Free energy of the Ising ferromagnet on the triangular lattice with third neighbours

The infinite triangular lattice with third neighbours has a site at each integer (x,y). Bonds join sites that differ by (1,0), (0,1), (2,0), (1,−1), (0,2) or (2,−2). Each site has a spin + or −, and δᵢⱼ is 1 for equal spins and 0 otherwise. The Boltzmann weight has a factor (11/10)^δᵢⱼ for each bond. Up to a shift of the energy's zero, that is H = −ΣJσᵢσⱼ with βJ = 0.048. Z sums these weights on a box of N sites with free boundaries. Bound p = lim (ln Z)/N, which is −βf per site.

Bounds are rounded outwards (lower ones down, upper ones up). Gaps and percentages come from the printed numbers, unless stated otherwise.

The best product state found is uniform. By Gibbs–Bogoliubov, p is at least any state's entropy plus its mean log weight, here ln 2 + 3 ln(11/10), so p ≥ 0.9790.

Order the sites by y, then x, and write the weight as a product of one factor W per site, which depends on that site and on a few earlier ones, its shield. Summing over the last site turns its W into a number R(shield), and so on backwards, so each site multiplies Z by between min R and max R. Moving a positive factor from some sites in one W to their translates in another leaves p unchanged, and can make R more even. Site 0 is the origin, and its shield is the first k of 1, 2, … = (−1,0), (−2,0), (1,−1), (0,−1), (2,−2), (0,−2), (2,−1), (3,−1), (3,−2), (−1,−1), (4,−2), (1,−2), (4,−1), (−3,0). Shield states are listed up to reversing all spins.

With nothing moved, only the sites that interact with site 0 matter.
W = (11/10)^(δ₀₁ + δ₀₂ + δ₀₃ + δ₀₄ + δ₀₅ + δ₀₆), so R(++++++) = 1.772 + 1 = 2.772, R(+++++−) = R(++++−+) = R(+++−++) = R(++−+++) = R(+−++++) = R(+−−−−−) = 1.611 + 1.100 = 2.711, R(+++−−−) = R(++−+−−) = R(++−−+−) = R(++−−−+) = R(+−++−−) = R(+−+−+−) = R(+−+−−+) = R(+−−++−) = R(+−−+−+) = R(+−−−++) = 2×1.331 = 2.662, and otherwise R = 2.674.
Hence, rounding outwards, 2.662 ≤ e^p ≤ 2.772, and 0.979 ≤ p ≤ 1.020.

At k = 7, move factors from 1,2 to 0,1; 1,3 to 0,7; 1,4 to 0,3 and 3,5 to 0,3.
W = (11/10)^(δ₀₁ + δ₀₂ + δ₀₃ + δ₀₄ + δ₀₅ + δ₀₆) · (126/125)^(δ₀₁ + 2δ₀₃ − δ₁₂ − δ₁₄ − δ₃₅) · (77/76)^(δ₀₇ − δ₁₃). The 64 sums run from R(++++−−−) = 1.457 + 1.191 = 2.648 to R(+−−−−−−) = 1.100 + 1.645 = 2.745.
Hence, rounding outwards, 2.647 ≤ e^p ≤ 2.745, and 0.973 ≤ p ≤ 1.010.

Next, arbitrary moved factors are optimized for each side separately, the lower one by a local search. The upper bound is then the Markov entropy decomposition, which replaces the entropy per site by that of a site given its shield. Gaps are relative to Δ = p − 0.9791, the gain over uniformly random states, which is 0.0079 at the midpoint of the best bounds.
k | shield states | p ≥ | p ≤ | gap/Δ | time
6 | 32 | 0.979 | 1.003 | 304% | 0.06 s
7 | 64 | 0.981 | 0.995 | 177% | 0.08 s
8 | 128 | 0.981 | 0.994 | 165% | 0.1 s
9 | 256 | 0.981 | 0.993 | 152% | 0.2 s
10 | 512 | 0.9825 | 0.9925 | 127% | 0.3 s
11 | 1,024 | 0.9840 | 0.9903 | 80% | 0.6 s
12 | 2,048 | 0.9861 | 0.9878 | 22% | 0.9 s
13 | 4,096 | 0.9862 | 0.9878 | 20% | 3 s
14 | 8,192 | 0.9862 | 0.9878 | 20% | 18 s

Adding (1,−2) at k = 12 divides the gap by 3.7, while adding (−3,0) at k = 14 doesn't change it to the digits shown. The table's lower bounds first beat the product state's at k = 7. The Bethe approximation, 0.9859, lies 3.8% of Δ below the best lower bound. At k = 10, the upper bound is 1.020 with nothing moved, no better with one-site factors and 0.9925 with pairs, as with all factors. Leaving one site that doesn't interact with site 0 out of the k = 10 shield raises the unrounded upper bound by these shares of Δ: (2,−1) 59%, (3,−1) 11%, (3,−2) under 0.001%, (−1,−1) 2.6%.

The local distribution that attains the k = 14 upper bound has, uncertified, ⟨δᵢⱼ⟩ = 0.535, against 0.500 in the product state. With the weight (11/10)^(δᵢⱼ) changed to w^(δᵢⱼ), w = 22/21 gives p ≤ 0.8346 and w = 231/200 gives p ≤ 1.1490. As p is convex in ln w, with slope 6⟨δᵢⱼ⟩, chords to p ≥ 0.9862 prove 0.517 ≤ ⟨δᵢⱼ⟩ ≤ 0.557, averaged over bonds. For the entropy s = p − 6⟨δᵢⱼ⟩ ln(11/10) that means 0.667 ≤ s ≤ 0.693, out of ln 2 = 0.693.